Ground-state bootstrap of an anharmonic well in a magnetic field

A spinless particle of unit mass and charge moves in ℝ², with ħ = 1, in a uniform field B = 4 across the plane. H = ½(p − A)² + V, with A = ½B(−y, x) and
  V = 2x² + 0.5x⁴ − y² + 0.25y⁴ − 0.5xy².
Bound the ground energy E₀ on both sides.

Bounds, including those on V and trial energies, are rounded outwards (lower ones down, upper ones up). Widths, growth factors and percentages come from the printed numbers, and keep two significant digits.

Expanded,
  H = 0.5p_x² + 0.5p_y² − 2xp_y + 2yp_x + 0.5x⁴ + 0.25y⁴ − 0.5xy² + 4x² + y².
Means are averaged over the symmetry y → −y with complex conjugation. The equations of motion are
  i[H, x] = p_x + 2y
  i[H, y] = p_y − 2x
  i[H, p_x] = 2p_y − 2x³ + 0.5y² − 8x
  i[H, p_y] = −2p_x − y³ + xy − 2y
and stationarity gives
  O = y: ⟨p_y⟩ − 2⟨x⟩ = 0
  O = p_x: 2⟨p_y⟩ − 2⟨x³⟩ + 0.5⟨y²⟩ − 8⟨x⟩ = 0
  O = xy: ⟨xp_y⟩ + ⟨yp_x⟩ − 2⟨x²⟩ + 2⟨y²⟩ = 0
  O = xp_x: ⟨p_x²⟩ + 2⟨xp_y⟩ + 2⟨yp_x⟩ − 2⟨x⁴⟩ + 0.5⟨xy²⟩ − 8⟨x²⟩ = 0
  O = yp_y: ⟨p_y²⟩ − 2⟨xp_y⟩ − 2⟨yp_x⟩ − ⟨y⁴⟩ + ⟨xy²⟩ − 2⟨y²⟩ = 0
No operator lowers the ground energy, so ⟨O†[H, O]⟩ ≥ 0:
  O = x − iy: −⟨xp_y⟩ + ⟨yp_x⟩ + 2⟨x²⟩ + 2⟨y²⟩ + 1 ≥ 0
  O = p_x + ip_y: −2⟨p_x²⟩ − 2⟨p_y²⟩ + 2⟨x³p_y⟩ − ⟨y³p_x⟩ + ⟨xyp_x⟩ − 0.5⟨y²p_y⟩ + 8⟨xp_y⟩ − 2⟨yp_x⟩ + 3⟨x²⟩ + 1.5⟨y²⟩ − 0.5⟨x⟩ + 5 ≥ 0
  O = p_x − ip_y: 2⟨p_x²⟩ + 2⟨p_y²⟩ − 2⟨x³p_y⟩ + ⟨y³p_x⟩ − ⟨xyp_x⟩ + 0.5⟨y²p_y⟩ − 8⟨xp_y⟩ + 2⟨yp_x⟩ + 3⟨x²⟩ + 1.5⟨y²⟩ − 0.5⟨x⟩ + 5 ≥ 0
  O = p_x − ix: −⟨p_x²⟩ + 2⟨xp_y⟩ − 2⟨yp_x⟩ − 2⟨x⁴⟩ + 0.5⟨xy²⟩ − 5⟨x²⟩ + 4.5 ≥ 0
  O = p_y − iy: −⟨p_y²⟩ + 2⟨xp_y⟩ − 2⟨yp_x⟩ − ⟨y⁴⟩ + ⟨xy²⟩ − 0.5⟨y²⟩ − 0.5⟨x⟩ + 1.5 ≥ 0
Products of x and p are Weyl-ordered.

The lowest Landau level and V ≥ −1.14, which a sum of squares proves, give E₀ ≥ 0.86. With mixed moments, H equals 1.1 + v†Gv, where the positive pivots of G's Gaussian elimination show that it is a sum of squares:
  v = (p_y, ip_x, y², x², iy, x, 1), G = [0.5, −0.4351, 0, 0, −0.8972, −1, 0; −0.4351, 0.5, −0.0572, 0.0536, 1, 1.367, 0.0031; 0, −0.0572, 0.25, 0, −0.1033, −0.25, −0.504; 0, 0.0536, 0, 0.5, 0.0968, 0, −0.0858; −0.8972, 1, −0.1033, 0.0968, 2.008, 2.691, 0.0055; −1, 1.367, −0.25, 0, 2.691, 4.1716, 0.0536; 0, 0.0031, −0.504, −0.0858, 0.0055, 0.0536, 1.1642], pivots ≈ 0.50, 0.12, 0.22, 0.47, 0.0020, 0.037, 0.028
So E₀ ≥ 1.1.

By themselves, squares O†O with O above weight 2 add nothing, since their leading terms can't cancel. They count in the rows that impose both ⟨O†O⟩ ≥ 0 and ⟨O†[H, O]⟩ ≥ 0. The weights are 1 for x and y and 2 for each momentum. The table has the least and greatest ⟨H⟩ that the constraints allow, for all O up to a weight, from exactly checked semidefinite duals. The width between them is relative to E₀ − min V ≈ 2.84.

constraints | free moments | lower | upper | width | seconds
squares only | 16 | 1.13 | none | — | 0.01
both, weight 2 | 13 | 1.13 | 1.99 | 0.30 | 0.03
both, weight 3 | 27 | 1.633 | 1.92 | 0.10 | 0.07
both, weight 4 | 43 | 1.6943 | 1.750 | 0.020 | 0.3
both, weight 5 | 70 | 1.698342 | 1.7082 | 0.0035 | 2
both, weight 6 | 99 | 1.69839701 | 1.69852 | 4.3×10⁻⁵ | 14
both, weight 7 | 143 | 1.69839723 | 1.69839728 | 1.8×10⁻⁸ | 66

A trial state with 46 oscillator states a mode gives E₀ ≤ 1.69839725. With constraints left out at weight 5, each bound's distance from the opposite end of the best interval, [1.69839723, 1.69839725], grows by the factor in brackets:

restriction | lower | upper
momenta appear in no product | 1.54 (×2900) | 1.96 (×27)
no product of two momenta | 1.6941 (×78) | 1.735 (×3.7)
no O above weight 2 mixes variables | 1.680 (×330) | 1.81 (×11)
⟨O†[H, O]⟩ ≥ 0 only to weight 4, stationarity kept | 1.6943 (×74) | 1.750 (×5.3)
⟨O†O⟩ only to weight 4 | 1.69812 (×5.0) | 1.713 (×1.5)

With ⟨H⟩ at most the trial state's energy, the constraints bound other means, beside uncertified values.

mean of | certified at weight 5 | an optimum with squares only
L = xp_y − yp_x | [2.9800, 2.9862] | 3.96
x² + y² | [1.8643, 1.8671] | 2.42
x | [0.16919, 0.16943] | 0.23
x² − y² | [−1.5102, −1.5079] | −2.08
(x² + y²)² | [5.0172, 5.0263] | 5.86

The trial states (x + iy)ᵐ exp(−(x² + y²)/4v) have energies
  m = 0: 0.25/v + 5v + 2.25v² ≤ 2.340 at v = 0.21
  m = 1: 0.5/v − 2 + 10v + 6.75v² ≤ 2.770 at v = 0.2
At B = 0, weight 5 and a trial state put the ground energy in [0.721202, 0.721224], so the diamagnetic shift is in [0.9771732, 0.9771953]. Keeping the zero-field state adds B²⟨x² + y²⟩/8 ≈ 3.18, which is 230% above the shift's upper bound. In other fields, at weight 5:

B | E₀ | ⟨xp_y − yp_x⟩
2 | [1.02784, 1.02885] | [1.0737, 1.0790]
6 | [2.4933, 2.4952] | [5.291, 5.346]
8 | [3.36032, 3.36071] | [7.586, 7.599]